A ring of 11 squares around 1/10 of a flux quantum

· A · · ·
· B C D ·
E F ○ G H
· I J K ·

A flux f = 1/10 threads the hole ○, and the lettered unit squares are field-free, with Neumann walls. Bound the lowest eigenvalue λ₁ of the continuum magnetic Laplacian.

Bounds, including those on the difference between two levels, are rounded outwards (lower ones down, upper ones up). Gaps and that difference come from the printed bounds.

For an upper bound, let ψ have constant modulus, and let its phase change only across the strips from the hole to the outside: C and J of length 1; EF and GH of length 2. They add like resistors, to Σ1/length = 3, so λ₁ ≤ (π/5)²/(11×3) ≤ 0.0120.

From below, split ψ into its means on the squares and a remainder, which costs at least π². That gives 1/λ₁ ≤ 1/a + 1/π², where a is the lowest level of the squares' graph Laplacian, with the phase π/5 on IJ. Less 0.00447, that matrix has these Gaussian pivots:

square | neighbours | diagonal | pivot
A | B | 0.99553 | 0.996
B | A C F | 2.99553 | 1.991
C | B D | 1.99553 | 1.493
D | C G | 1.99553 | 1.326
E | F | 0.99553 | 0.996
F | B E I | 2.99553 | 1.235
G | D H K | 2.99553 | 2.189
H | G | 0.99553 | 0.539
I | F J | 1.99553 | 1.150
J | I K | 1.99553 | 1.126
K | G J | 1.99553 | 6.9×10⁻⁵

All 11 are positive, so a > 0.00447 and λ₁ ≥ 0.00446. On Crouzeix–Raviart triangles of diameter h:

h | edges | Liu's bound | linear Ritz | gap/Ritz | time
1 | 77 | 0.00511 | 0.00711 | 28% | 10 ms
1/2 | 286 | 0.00560 | 0.00642 | 13% | 20 ms
1/4 | 1100 | 0.00582 | 0.00615 | 5.4% | 50 ms
1/8 | 4312 | 0.00591 | 0.00605 | 2.3% | 0.2 s

Given Liu's bound on a higher level, Lehmann–Goerisch with quartic elements encloses two.

f | graph bound | given | λ₁ | λ₂ | strips' bound
1/16 | 0.00174 | λ₃ ≥ 0.615 | 0.002339 to 0.002340 | 0.4041 to 0.4042 | π²/2112 ≤ 0.00468
1/10 | 0.00446 | λ₃ ≥ 0.629 | 0.005981 to 0.005983 | 0.3886 to 0.3888 | π²/825 ≤ 0.0120
1/8 | 0.00697 | λ₃ ≥ 0.639 | 0.009335 to 0.009336 | 0.3759 to 0.3761 | π²/528 ≤ 0.0187
1/4 | 0.0275 | λ₃ ≥ 0.7 | 0.03695 to 0.03696 | 0.2990 to 0.2992 | π²/132 ≤ 0.0748
3/8 | 0.0604 | λ₃ ≥ 0.748 | 0.08145 to 0.08146 | 0.2190 to 0.2191 | 3π²/176 ≤ 0.169
7/16 | 0.0804 | λ₃ ≥ 0.762 | 0.1085 to 0.1086 | 0.1824 to 0.1825 | 49π²/2112 ≤ 0.229
1/2 | 0.0957 | λ₃ ≥ 0.766 | 0.1290 to 0.1291 | 0.1588 to 0.1589 | π²/33 ≤ 0.300

At f = 1/2 they avoid crossing by 0.0297 to 0.0299, and the lower quartic state has these probabilities, in percent and uncertified:

   · 20.4    ·    ·    ·
   · 16.8 12.5  7.6    ·
15.1 12.5    ○  2.9  3.3
   ·  7.0  1.7  0.2    ·